OHe⁹⁺ at a bond length of 0.4, lowest π state: bounding the electron's mean position along the axis from both sides by a moment bootstrap

An electron moves around two fixed nuclei on the z axis: A, of charge 8, at z = −0.2, and B, of charge 2, at z = 0.2. Its distances are a from A and b from B. E is the lowest level with angular momentum 1 about the z axis. In atomic units, without the constant Coulomb energy between A and B,
  H = −∇²/2 + V, with V = −8/a − 2/b.
Take it as known from a trial state that E ≤ −11.36079. The trial state's other means are not bounds, however. The task is to bound the electron's mean position along the axis in the exact state, without a basis set.

The configurations are |a − b| ≤ 0.4 ≤ a + b. Let c = (a² + b² − 0.16)/(2ab), the cosine of the angle between the directions to A and B. The lowest state is unique and has no nodes beyond those that its symmetry forces, so it is χ times a function of a and b, where χ = x + iy. As ∇²χ = 0, ∇²(χf) = χΔf, where Δf = ∇²f + 2∇χ·∇f/χ. Then
  |∇a|² = 1, |∇b|² = 1, ∇a·∇b = c, Δa = 4/a, Δb = 4/b.
The quantity to bound is the mean of O = 5a²/4 − 5b²/4. In the trial state, which comes from a large variational calculation, this mean is about −0.142 (computed).

Let ψ be the lowest state, ⟨X⟩ the mean of X with weight |ψ|², and g = ∇ ln(ψ/χ). For any function f, ⟨f(H − E)⟩ = 0, which after integrating by parts reads
  ⟨f|g|²/2 + f(V − E) − Δf/4⟩ = 0.
For any vector field Y, integrating by parts gives
  ⟨Y·g + div Y/2⟩ = 0,
where div includes the weight |χ|², so that div(h∇v) = ∇h·∇v + hΔv. Here Y and ∇f must stay bounded near the charges, have no jumps, and grow at most like a power, so that no boundary term is left. The bootstrap keeps a few of these identities, forgets that they come from a wave function, and allows any probability distribution of the configuration and of g that satisfies them. The bound is the most extreme mean of any allowed distribution. An identity that this distribution already satisfies can't improve it alone. One that it violates may not either, if other distributions tie with it. To prove a bound, add the identities with multipliers, so that f and Y become sums. Completing the square in g gives
  ⟨f(V − E) − Δf/4 + div Y/2 − |Y|²/(2f)⟩ ≤ 0, provided that f ≥ 0.
As f ≥ 0, this stays true with E raised to −11.36079. Call the function in these brackets U. Then if O + U ≥ C everywhere, ⟨O⟩ ≥ C, and if O − U ≤ C everywhere, ⟨O⟩ ≤ C. “Proved” means that this was verified rigorously for all configurations by Bernstein subdivision. Proved bounds are rounded outwards. Limits are for ε → 0⁺, and a vanishing probability can still add to a mean that is large there. The distributions are rounded, so they meet even the kept identities only to within about 3% of their terms.

Each round scans a list of 26 simple identities (27 for the upper bound) for single additions, taking each f with its matching Y. It also looks for groups, by adding all the identities up to some degree and, if they gain, dropping the least useful in turn. It sets aside additions that gain too little, are numerically doubtful, or would bring more than 6 new identities or 14 in all. Of the rest it keeps the one with the largest estimate of ln(old gap/new gap)/(n + 1), even if another has a better bound. Here n is the number of identities added, and the gap is to the trial state's mean of O. Any other additions shown are picked afterwards, and only if their bounds are worse and don't nearly tie. The tests on the distributions also come afterwards, and play no part in the choice.

First the lower bound. Start with (1), (2) and (3):
  (1) f = 1: ⟨|g|²⟩/2 − 8⟨1/a⟩ − 2⟨1/b⟩ − E = 0.
  (2) Y = ∇a: ⟨∇a·g⟩ + 2⟨1/a⟩ = 0.
  (3) Y = ∇b: ⟨∇b·g⟩ + 2⟨1/b⟩ = 0.
No bound is found with these alone, so the search first adds (4) and (5):
  (4) f = b: ⟨b|g|²⟩/2 − ⟨1/b⟩ − 2 − 8⟨b/a⟩ − E⟨b⟩ = 0.
  (5) Y = b∇a: ⟨b∇a·g⟩ + 2⟨b/a⟩ + ⟨c⟩/2 = 0.
With f = 0.095 + 0.68b and Y = (0.27 + 3b)∇a + 0.52∇b, ⟨O⟩ ≥ −0.39 is proved.
The allowed distribution with the smallest ⟨O⟩ is about this one (computed), which no wave function has:
  probability 0.6 at a = 0.53, b = 0.93 (on the axis, on the side of A), with g = −4.21∇a − 0.71∇b
  probability 0.4 at a = 0.41, b = 0.27 (on the side of B), with g = −3.88∇a − 1.87∇b
  probability 0.29ε at a = ε, b = 0.4 + ε (at A), with g = −4.01∇a − 1.42∇b

Round 1. Some of the candidate identities, tested on this distribution with E = −11.36079:
  (6) f = b²: ⟨b²|g|²⟩/2 − 5/2 − 8⟨b²/a⟩ − 2⟨b⟩ − E⟨b²⟩ = 0.
    Here the left side is 6.63 − 2.50 − 8.77 − 1.33 + 6.23 ≈ 0.26.
  (7) Y = b²∇a: ⟨b²∇a·g⟩ + 2⟨b²/a⟩ + ⟨bc⟩ = 0.
    Here the left side is −2.69 + 2.19 + 0.60 ≈ 0.10.
  (8) Y = b²∇b: ⟨b²∇b·g⟩ + 3⟨b⟩ = 0.
    Here the left side is −2.65 + 2.00 ≈ −0.65.
  (9) f = ab²: ⟨ab²|g|²⟩/2 − 5⟨a⟩/2 − ⟨b²/a⟩ − 2⟨ab⟩ − 8⟨b²⟩ − ⟨bc⟩ − E⟨ab²⟩ = 0.
    Here the left side is 3.47 − 1.21 − 1.10 − 0.68 − 4.38 − 0.60 + 3.26 ≈ −1.24.
  (10) Y = ab²∇a: ⟨ab²∇a·g⟩ + 5⟨b²⟩/2 + ⟨abc⟩ = 0.
    Here the left side is −1.41 + 1.37 + 0.31 ≈ 0.27.
  (11) Y = ab²∇b: ⟨ab²∇b·g⟩ + 3⟨ab⟩ + ⟨b²c⟩/2 = 0.
    Here the left side is −1.39 + 1.02 + 0.26 ≈ −0.11.
  (12) Y = b∇b: ⟨b∇b·g⟩ + 5/2 = 0.
    Here the left side is −3.10 + 2.50 ≈ −0.60.
  (13) Y = a∇a: ⟨a∇a·g⟩ + 5/2 = 0.
    Here the left side is −2.31 + 2.50 ≈ 0.19.
  (14) f = ab: ⟨ab|g|²⟩/2 − ⟨a/b⟩ − ⟨b/a⟩ − 2⟨a⟩ − 8⟨b⟩ − ⟨c⟩/2 − E⟨ab⟩ = 0.
    Here the left side is 4.11 − 0.95 − 1.43 − 0.96 − 5.33 − 0.37 + 3.86 ≈ −1.07.
  (15) Y = ab∇a: ⟨ab∇a·g⟩ + 5⟨b⟩/2 + ⟨ac⟩/2 = 0.
    Here the left side is −1.66 + 1.67 + 0.19 ≈ 0.20.
  (16) Y = ab∇b: ⟨ab∇b·g⟩ + 5⟨a⟩/2 + ⟨bc⟩/2 = 0.
    Here the left side is −1.60 + 1.21 + 0.30 ≈ −0.09.
Adding identities to those kept so far would give (computed):
  (6), (7) and (8): ⟨O⟩ ≥ −0.256
  (9), (10) and (11): ⟨O⟩ ≥ −0.229
  (12): ⟨O⟩ ≥ −0.299
  (13): ⟨O⟩ ≥ −0.378
  (14), (15) and (16): ⟨O⟩ ≥ −0.283
Keep (9), (10) and (11). Leaving one of them out would give, for example (computed):
  (9) and (11) alone: no gain (meaning under about 1% of what is left to gain)
  (9) and (10) alone: ⟨O⟩ ≥ −0.378
With f = 0.0853 + 0.2711b + 0.012ab² and Y = (0.296 + 1.2b + 0.6ab²)∇a + (0.23 − 0.55ab²)∇b, ⟨O⟩ ≥ −0.233 is proved.
The allowed distribution with the smallest ⟨O⟩ is about this one (computed), which no wave function has:
  probability 0.713 at a = 0.41, b = 0.52 (on the side of A), with g = −4.33∇a − 0.74∇b
  probability 0.26 at a = 0.8, b = 1.04 (on the side of A), with g = −5.46∇a + 0.65∇b
  probability 0.027 at a = 0.49, b = 0.09 (on the axis, on the side of B), with g = −3.7∇a − 2.08∇b
  probability 0.29ε at a = ε, b = 0.4 + ε (at A), with g = −4.01∇a − 1.2∇b

Round 2. Some of the candidate identities, tested on this distribution with E = −11.36079:
  (14) as above.
    Here the left side is 4.35 − 0.91 − 1.36 − 1.03 − 5.15 − 0.37 + 4.20 ≈ −0.27.
  (16) as above.
    Here the left side is −1.52 + 1.28 + 0.25 ≈ 0.01.
  (15) as above.
    Here the left side is −1.79 + 1.61 + 0.20 ≈ 0.02.
  (17) Y = a∇b: ⟨a∇b·g⟩ + 2⟨a/b⟩ + ⟨c⟩/2 = 0.
    Here the left side is −2.05 + 1.82 + 0.37 ≈ 0.14.
Adding identities to those kept so far would give (computed):
  (14), (15) and (16): ⟨O⟩ ≥ −0.173
  (17): ⟨O⟩ ≥ −0.199
Keep (14), (15) and (16). Leaving one of them out would give, for example (computed):
  (14) and (16) alone: ⟨O⟩ ≥ −0.220
  (14) and (15) alone: ⟨O⟩ ≥ −0.180
With f = 0.3936 + 0.765b − 1.05ab + 0.483ab² and Y = (1.53 + 2.8b − 4ab + 2.1ab²)∇a + (0.6 − 0.4ab + 0.2ab²)∇b, ⟨O⟩ ≥ −0.175 is proved.
The allowed distribution with the smallest ⟨O⟩ is about this one (computed), which no wave function has:
  probability 0.537 at a = 0.73, b = 0.85 (on the side of A), with g = −3.92∇a − 0.71∇b
  probability 0.34 at a = 0.38, b = 0.34 (on the side of B), with g = −3.82∇a − ∇b
  probability 0.12 at a = 0.2, b = 0.6 (on the axis, on the side of A), with g = −3.78∇a − 0.74∇b
  probability 0.003 at a = 1.8, b = 2.2 (on the axis, on the side of A), with g = −4.77∇a − 0.36∇b
  probability 0.0028ε³ at a = 1/ε, b = 1/ε + 0.4 (far away, on the axis, on the side of A), with g = −4.35∇a − 0.41∇b

Round 3. Some of the candidate identities, tested on this distribution with E = −11.36079:
  (8) as above.
    Here the left side is −1.99 + 1.95 ≈ −0.04.
  (18) f = a: ⟨a|g|²⟩/2 − ⟨1/a⟩ − 8 − 2⟨a/b⟩ − E⟨a⟩ = 0.
    Here the left side is 5.59 − 2.23 − 8.00 − 1.77 + 6.26 ≈ −0.15.
  (13) as above.
    Here the left side is −2.46 + 2.50 ≈ 0.04.
  (17) as above.
    Here the left side is −2.09 + 1.77 + 0.36 ≈ 0.04.
Adding identities to those kept so far would give (computed):
  (8): ⟨O⟩ ≥ −0.163
  (13), (17) and (18): ⟨O⟩ ≥ −0.168
  (17): ⟨O⟩ ≥ −0.170
Keep (8). With f = 0.4144 + 0.615b − 0.91ab + 0.466ab² and Y = (1.584 + 2.3b − 3ab + 1.43ab²)∇a + (0.55 − 0.5ab − 0.3b² + 0.79ab²)∇b, ⟨O⟩ ≥ −0.165 is proved.
One more round was tried, but did not end in a better proved bound.

Now the upper bound. Start with (1), (2) and (3).
No bound is found with these alone, so the search first adds (17) and (18).
With f = 0.265 + 0.23a and Y = 1.4∇a + (0.04 + 0.8a)∇b, ⟨O⟩ ≤ 0.11 is proved.
The allowed distribution with the largest ⟨O⟩ is about this one (computed), which no wave function has:
  probability 0.77 at a = 0.37, b = 0.52 (on the side of A), with g = −4∇a − 0.96∇b
  probability 0.23 at a = 1.2, b = 0.8 (on the axis, on the side of B), with g = −2.59∇a − 1.85∇b
  probability 0.097ε at a = 0.4 + ε, b = ε (at B), with g = −3.92∇a − ∇b

Round 1. Some of the candidate identities, tested on this distribution with E = −11.36079:
  (6) as above.
    Here the left side is 3.73 − 2.50 − 5.48 − 1.17 + 4.04 ≈ −1.38.
  (7) as above.
    Here the left side is −1.61 + 1.37 + 0.44 ≈ 0.20.
  (8) as above.
    Here the left side is −1.39 + 1.75 ≈ 0.36.
  (19) f = a³: ⟨a³|g|²⟩/2 − 9⟨a⟩/2 − 2⟨a³/b⟩ − 8⟨a²⟩ − E⟨a³⟩ = 0.
    Here the left side is 4.34 − 2.52 − 1.16 − 3.49 + 4.96 ≈ 2.13.
  (20) Y = a³∇a: ⟨a³∇a·g⟩ + 7⟨a²⟩/2 = 0.
    Here the left side is −1.94 + 1.53 ≈ −0.41.
  (21) Y = a³∇b: ⟨a³∇b·g⟩ + 2⟨a³/b⟩ + 3⟨a²c⟩/2 = 0.
    Here the left side is −1.90 + 1.16 + 0.60 ≈ −0.14.
  (14) as above.
    Here the left side is 3.80 − 0.93 − 1.24 − 1.12 − 4.68 − 0.36 + 4.19 ≈ −0.34.
  (15) as above.
    Here the left side is −1.66 + 1.46 + 0.23 ≈ 0.03.
  (16) as above.
    Here the left side is −1.50 + 1.40 + 0.22 ≈ 0.12.
  (5) as above.
    Here the left side is −2.67 + 2.47 + 0.36 ≈ 0.16.
Adding identities to those kept so far would give (computed):
  (6), (7) and (8): ⟨O⟩ ≤ 0.090
  (19), (20) and (21): ⟨O⟩ ≤ −0.044
  (14), (15) and (16): ⟨O⟩ ≤ 0.079
  (5): ⟨O⟩ ≤ 0.055
Keep (19), (20) and (21). Leaving one of them out would give, for example (computed):
  (19) and (20) alone: ⟨O⟩ ≤ 0.035
With f = 0.3609 + 0.08a + 0.13a³ and Y = (1.53 − 0.1a³)∇a + (0.13 + 0.57a + 0.7a³)∇b, ⟨O⟩ ≤ −0.04 is proved.
The allowed distribution with the largest ⟨O⟩ is about this one (computed), which no wave function has:
  probability 0.494 at a = 0.35, b = 0.52 (on the side of A), with g = −3.87∇a − 0.91∇b
  probability 0.43 at a = 0.82, b = 0.74 (on the side of B), with g = −2.96∇a − 1.97∇b
  probability 0.061 at a = 0.2, b = 0.6 (on the axis, on the side of A), with g = −4.05∇a − 0.66∇b
  probability 0.015 at a = 0.35, b = 0.05 (between A and B, on the side of B), with g = −3.87∇a − 0.91∇b
  probability 0.008ε³ at a = 1/ε, b = 1/ε + 0.4 (far away, on the axis, on the side of A), with g = 0.77∇a − 5.38∇b

Round 2. Some of the candidate identities, tested on this distribution with E = −11.36079:
  (12) as above.
    Here the left side is −2.49 + 2.50 ≈ 0.01.
  (4) as above.
    Here the left side is 6.7 − 1.9 − 2.0 − 10.5 + 7.0 ≈ −0.7.
  (13) as above.
    Here the left side is −2.49 + 2.50 ≈ 0.01.
Adding identities to those kept so far would give (computed):
  (12): no gain
  (4): ⟨O⟩ ≤ −0.103
  (13): no gain
Keep (4). With f = 0.275 + 0.1063a − 0.12b + 0.068a³ and Y = (0.967 − 0.01a³)∇a + (0.2 + 0.12a + 0.32a³)∇b, ⟨O⟩ ≤ −0.101 is proved.
The allowed distribution with the largest ⟨O⟩ is about this one (computed), which no wave function has:
  probability 0.417 at a = 0.6, b = 0.71 (on the side of A), with g = −3.6∇a − 1.27∇b
  probability 0.37 at a = 0.34, b = 0.48 (on the side of A), with g = −3.77∇a − 0.99∇b
  probability 0.13 at a = 1.07, b = 0.94 (on the side of B), with g = −2.66∇a − 2.01∇b
  probability 0.032 at a = 0.5, b = 0.9 (on the axis, on the side of A), with g = −4.22∇a − 1.31∇b
  probability 0.027 at a = 0.49, b = 0.09 (on the axis, on the side of B), with g = −2.98∇a − 0.914∇b
  probability 0.024 at a = 0.1, b = 0.37 (on the side of A), with g = −4.01∇a − 0.88∇b

Round 3. Some of the candidate identities, tested on this distribution with E = −11.36079:
  (13) as above.
    Here the left side is −2.49 + 2.50 ≈ 0.01.
  (22) f = b³: ⟨b³|g|²⟩/2 − 9⟨b⟩/2 − 8⟨b³/a⟩ − 2⟨b²⟩ − E⟨b³⟩ = 0.
    Here the left side is 3.55 − 2.86 − 4.23 − 0.88 + 3.67 ≈ −0.75.
  (23) Y = b³∇a: ⟨b³∇a·g⟩ + 2⟨b³/a⟩ + 3⟨b²c⟩/2 = 0.
    Here the left side is −1.49 + 1.06 + 0.53 ≈ 0.10.
  (24) Y = b³∇b: ⟨b³∇b·g⟩ + 7⟨b²⟩/2 = 0.
    Here the left side is −1.38 + 1.54 ≈ 0.16.
  (7) as above.
    Here the left side is −2.02 + 1.59 + 0.49 ≈ 0.06.
  (25) Y = a²∇b: ⟨a²∇b·g⟩ + 2⟨a²/b⟩ + ⟨ac⟩ = 0.
    Here the left side is −1.51 + 1.08 + 0.44 ≈ 0.01.
Adding identities to those kept so far would give (computed):
  (13): ⟨O⟩ ≤ −0.104
  (22), (23) and (24): ⟨O⟩ ≤ −0.122
  (7): ⟨O⟩ ≤ −0.104
  (25): no gain
Keep (22), (23) and (24). Leaving one of them out would give, for example (computed):
  (22) and (24) alone: ⟨O⟩ ≤ −0.106
  (22) and (23) alone: ⟨O⟩ ≤ −0.110
With f = 0.2417 + 0.0804a − 0.055b + 0.1766a³ − 0.117b³ and Y = (0.925 + 0.5a³ − 0.43b³)∇a + (0.1352 + 0.26a + 0.34a³ − 0.13b³)∇b, ⟨O⟩ ≤ −0.12 is proved.
The allowed distribution with the largest ⟨O⟩ is about this one (computed), which no wave function has:
  probability 0.507 at a = 0.7, b = 0.8 (on the side of A), with g = −3.44∇a − 1.44∇b
  probability 0.28 at a = 0.34, b = 0.39 (on the side of A), with g = −3.71∇a − 0.93∇b
  probability 0.1 at a = 0.24, b = 0.59 (on the side of A), with g = −4.08∇a − 0.85∇b
  probability 0.048 at a = 0.24, b = 0.49 (on the side of A), with g = −3.96∇a − 0.84∇b
  probability 0.033 at a = 1.16, b = 0.76 (on the axis, on the side of B), with g = −2.93∇a − 1.76∇b
  probability 0.029 at a = 0.52, b = 0.12 (on the axis, on the side of B), with g = −3.3∇a − 1.05∇b
  probability 0.003 at a = 1.5, b = 1.9 (on the axis, on the side of A), with g = 6.56∇a − 15.2∇b

Round 4. Some of the candidate identities, tested on this distribution with E = −11.36079:
  (16) as above.
    Here the left side is −1.64 + 1.36 + 0.25 ≈ −0.03.
  (12) as above.
    Here the left side is −2.57 + 2.50 ≈ −0.07.
  (13) as above.
    Here the left side is −2.50 + 2.50 ≈ 0.00.
  (5) as above.
    Here the left side is −2.92 + 2.55 + 0.37 ≈ 0.00.
Adding identities to those kept so far would give (computed):
  (16): ⟨O⟩ ≤ −0.1223
  (12): ⟨O⟩ ≤ −0.1262
  (13): no gain
  (5): no gain
Keep (12). With f = 0.3633 + 0.0784a − 0.073b + 0.1994a³ − 0.14b³ and Y = (1.387 + 0.53a³ − 0.6b³)∇a + (0.217 + 0.34a − 0.14b + 0.44a³ − 0.1b³)∇b, ⟨O⟩ ≤ −0.1254 is proved.

Together, −0.165 ≤ ⟨O⟩ ≤ −0.1254.